Casimir bounds for a Heisenberg magnet in a field on the infinite square lattice with a triangle on each bond

Site i has spin sᵢ and spin vector Sᵢ (ħ = 1), for which its name also stands. Letters name the sites of a cell, subscripts give the cell's coordinates, and H is the sum of h over all translations. Enclose the ground-state energy per cell, e₀, for
  (a) h = a₀₀·a₁₀ + a₀₀·a₀₁ + 2a₀₀·b₀₀ + 2a₁₀·b₀₀ + 2a₀₀·c₀₀ + 2a₀₁·c₀₀ − 12(a₀₀ᶻ + b₀₀ᶻ + c₀₀ᶻ), with spin 2 on site a; 3/2 on sites b and c
  (b) h = 2a₀₀·a₁₀ + 2a₀₀·a₀₁ + a₀₀·b₀₀ + a₁₀·b₀₀ + a₀₀·c₀₀ + a₀₁·c₀₀ − 5(a₀₀ᶻ + b₀₀ᶻ + c₀₀ᶻ), with all spins 1

Bounds are rounded outwards (lower ones down, upper ones up). Percentages come from the rounded numbers as printed.

(a) Giving each term its own lowest eigenvalue, e₀ ≥ −108. Larger blocks can do better, and the addition of angular momenta solves some of them. Translates of a term count as the same term.

If the spins of two groups of sites add up to p ≥ q, the scalar product of their spin vectors is at least −q(p + 1). Two groups of sites whose spins add up to p and q have, at total spin S, a scalar product of at least [S(S+1) − p(p+1) − q(q+1)]/2. When a block's field μ equals one of its allowed values of S, S(S+1)/2 − μS is least there. Allowing single bonds to take shares of the field, write h as the sum of the left sides in
  6(−b₀₀ᶻ) ≥ −9
  6(−c₀₀ᶻ) ≥ −9
  a₀₁·a₀₀ ≥ −2·3 = −6
  2[a₀₁·c₀₀ − (3/2)(c₀₀ + a₀₁)ᶻ] ≥ 2[(15/4 − 6 − 15/4)/2 − 9/4] = −21/2
  a₁₀·a₀₀ ≥ −6
  2[a₁₀·b₀₀ − (3/2)(b₀₀ + a₁₀)ᶻ] ≥ −21/2
  2[a₀₀·b₀₀ − (3/2)(a₀₀ + b₀₀)ᶻ] ≥ −21/2
  2[a₀₀·c₀₀ − (3/2)(a₀₀ + c₀₀)ᶻ] ≥ −21/2
The shared terms add up: −6 − 2·(3/2) − 2·(3/2) = −12 for b₀₀ᶻ, c₀₀ᶻ; −2·(3/2) − 2·(3/2) − 2·(3/2) − 2·(3/2) = −12 for a₀₀ᶻ. So e₀ ≥ −72.

Allowing stars (a site with some of its neighbours), write h as the sum of the left sides in
  2[a₁₁·(c₁₀ + b₀₁) − 3(c₁₀ + b₀₁ + a₁₁)ᶻ] ≥ 2[(12 − 6 − 12)/2 − 9] = −24
  2[a₀₀·(b₀₀ + c₀₀) − 3(a₀₀ + b₀₀ + c₀₀)ᶻ] ≥ −24
  (1/2)a₁₁·(a₁₀ + a₀₁ + a₂₁ + a₁₂) ≥ −(1/2)·2·9 = −9
Here −2·3 − 2·3 = −12 for a₀₀ᶻ, c₀₀ᶻ, b₀₀ᶻ; (1/2)·2 = 1 for a₀₀·a₀₁, a₀₀·a₁₀. So e₀ ≥ −57.

Over all pairs of a group with total spin S, Σ Sᵢ·Sⱼ = [S(S+1) − Σ sᵢ(sᵢ+1)]/2. Allowing fully connected groups, write h as the sum of the left sides in
  (1/6)[a₁₁·(c₁₀ + b₀₁ + b₁₁) − (9/2)(c₁₀ + b₀₁ + a₁₁ + b₁₁)ᶻ] ≥ (1/6)[(99/4 − 6 − 99/4)/2 − 81/4] = −31/8
  (1/6)[a₁₁·(c₁₀ + b₀₁ + c₁₁) − (9/2)(c₁₀ + b₀₁ + a₁₁ + c₁₁)ᶻ] ≥ −31/8
  (1/6)[a₀₁·(c₀₀ + b₀₁ + c₀₁) − (9/2)(c₀₀ + a₀₁ + b₀₁ + c₀₁)ᶻ] ≥ −31/8
  (1/6)[a₁₀·(b₀₀ + b₁₀ + c₁₀) − (9/2)(b₀₀ + a₁₀ + b₁₀ + c₁₀)ᶻ] ≥ −31/8
  (1/2)[a₁₁·(c₁₀ + b₀₁ + b₁₁ + c₁₁) − 6(c₁₀ + b₀₁ + a₁₁ + b₁₁ + c₁₁)ᶻ] ≥ (1/2)[(42 − 6 − 42)/2 − 36] = −39/2
  a₀₀·b₀₀ + a₀₀·a₁₀ + b₀₀·a₁₀ − (3/2)(a₀₀ + b₀₀ + a₁₀)ᶻ ≥ (15/4 − 2·6 − 15/4)/2 − 9/4 = −33/4
  a₀₀·c₀₀ + a₀₀·a₀₁ + c₀₀·a₀₁ − (3/2)(a₀₀ + c₀₀ + a₀₁)ᶻ ≥ −33/4
Here 1/6 + 1/6 + 1/6 + 1/2 + 1 = 2 for a₀₁·c₀₀, a₁₀·b₀₀, a₀₀·b₀₀, a₀₀·c₀₀; −(1/6)·(9/2) − (1/6)·(9/2) − (1/6)·(9/2) − (1/6)·(9/2) − (1/2)·6 − 1·3 − 1·3 = −12 for a₀₀ᶻ; −(1/6)·(9/2) − (1/6)·9 − (1/6)·9 − (1/6)·(9/2) − (1/2)·12 − 1·(3/2) = −12 for c₀₀ᶻ; −(1/6)·9 − (1/6)·(9/2) − (1/6)·(9/2) − (1/6)·9 − (1/2)·12 − 1·(3/2) = −12 for b₀₀ᶻ. So e₀ ≥ −103/2 = −51.5. Allowing bipartite blocks (two groups with every bond between them) gains nothing.

For an upper bound, take the state, repeated under the translations (x, y) with x + y even, with
  a₀₀ᶻ = 2, a₁₀ᶻ = −2, b₀₀ᶻ = b₁₀ᶻ = c₀₀ᶻ = c₀₁ᶻ = 3/2
A bond between separate factors of the state gives ⟨Sᵢᶻ⟩⟨Sⱼᶻ⟩. Two cells give e₀ ≤ [2·(−2) + 2·(−2) + 2·2·(3/2) + 2·(3/2)·(−2) + 2·2·(3/2) + 2·(3/2)·(−2) + (−2)·2 + (−2)·2 + 2·(−2)·(3/2) + 2·(3/2)·2 + 2·(−2)·(3/2) + 2·(3/2)·2 − 12·6]/2 = −44.

Hence −51.5 ≤ e₀ ≤ −44, a gap of 17% of the trial energy's depth below the spectrum's mean (at 0).

(b) Term by term, e₀ ≥ −31.

Allowing single bonds to take shares of the field, write h as the sum of the left sides in
  2(−b₀₀ᶻ) ≥ −2
  3(−c₀₀ᶻ) ≥ −3
  2a₀₁·a₀₀ ≥ −2·1·2 = −4
  a₀₁·c₀₀ − (c₀₀ + a₀₁)ᶻ ≥ (2 − 2·2)/2 − 1 = −2
  2a₁₀·a₀₀ ≥ −4
  a₁₀·b₀₀ − 2(b₀₀ + a₁₀)ᶻ ≥ (6 − 2·2)/2 − 4 = −3
  a₀₀·b₀₀ − (a₀₀ + b₀₀)ᶻ ≥ −2
  a₀₀·c₀₀ − (a₀₀ + c₀₀)ᶻ ≥ −2
Here −2 − 1·2 − 1 = −5 for b₀₀ᶻ; −3 − 1 − 1 = −5 for c₀₀ᶻ; −1 − 1·2 − 1 − 1 = −5 for a₀₀ᶻ. So e₀ ≥ −22.

Allowing stars, write h as the sum of the left sides in
  a₀₁·(c₀₀ + b₀₁) − 2(c₀₀ + a₀₁ + b₀₁)ᶻ ≥ (6 − 2 − 6)/2 − 4 = −5
  a₁₀·(b₀₀ + c₁₀) − 3(b₀₀ + a₁₀ + c₁₀)ᶻ ≥ (12 − 2 − 6)/2 − 9 = −7
  a₁₁·(a₁₀ + a₀₁ + a₂₁ + a₁₂) ≥ −1·5 = −5
Here −1·2 − 1·3 = −5 for a₀₀ᶻ, c₀₀ᶻ, b₀₀ᶻ; 1·2 = 2 for a₀₀·a₀₁, a₀₀·a₁₀. So e₀ ≥ −17.

Allowing fully connected groups, write h as the sum of the left sides in
  (43/56)a₁₁·(a₁₀ + a₀₁ + a₂₁ + a₁₂) ≥ −(43/56)·1·5 = −215/56
  (15/28)[a₁₁·(c₁₀ + b₀₁ + b₁₁ + c₁₁) − 4(c₁₀ + b₀₁ + a₁₁ + b₁₁ + c₁₁)ᶻ] ≥ (15/28)[(20 − 2 − 20)/2 − 16] = −255/28
  (3/14)[a₀₀·b₀₀ + a₀₀·a₁₀ + b₀₀·a₁₀ − (a₀₀ + b₀₀ + a₁₀)ᶻ] ≥ (3/14)[(2 − 3·2)/2 − 1] = −9/14
  (1/4)[a₀₀·b₀₀ + a₀₀·a₁₀ + b₀₀·a₁₀ − 2(a₀₀ + b₀₀ + a₁₀)ᶻ] ≥ (1/4)[(6 − 3·2)/2 − 4] = −1
  (3/14)[a₀₀·c₀₀ + a₀₀·a₀₁ + c₀₀·a₀₁ − (a₀₀ + c₀₀ + a₀₁)ᶻ] ≥ −9/14
  (1/4)[a₀₀·c₀₀ + a₀₀·a₀₁ + c₀₀·a₀₁ − 2(a₀₀ + c₀₀ + a₀₁)ᶻ] ≥ −1
Here (43/56)·2 + 3/14 + 1/4 = 2 for a₀₀·a₀₁, a₀₀·a₁₀; 15/28 + 3/14 + 1/4 = 1 for a₀₁·c₀₀, a₁₀·b₀₀, a₀₀·b₀₀, a₀₀·c₀₀; −(15/28)·4 − (3/14)·2 − (1/4)·4 − (3/14)·2 − (1/4)·4 = −5 for a₀₀ᶻ; −(15/28)·8 − 3/14 − (1/4)·2 = −5 for c₀₀ᶻ, b₀₀ᶻ. So e₀ ≥ −909/56 ≥ −16.2322. Allowing bipartite blocks gains nothing.

For an upper bound, take the state, repeated under the translations (x, y) with x + y even, with
  a₀₀ᶻ = b₀₀ᶻ = b₁₀ᶻ = c₀₀ᶻ = c₁₀ᶻ = 1, a₁₀ᶻ = −1
Two cells give e₀ ≤ [2·(−1) + 2·(−1) + 1 − 1 + 1 − 1 + 2·(−1) + 2·(−1) − 1 + 1 − 1 + 1 − 5·4]/2 = −14.

Hence −16.2322 ≤ e₀ ≤ −14, a gap of 16% of the trial energy's depth below the spectrum's mean (at 0).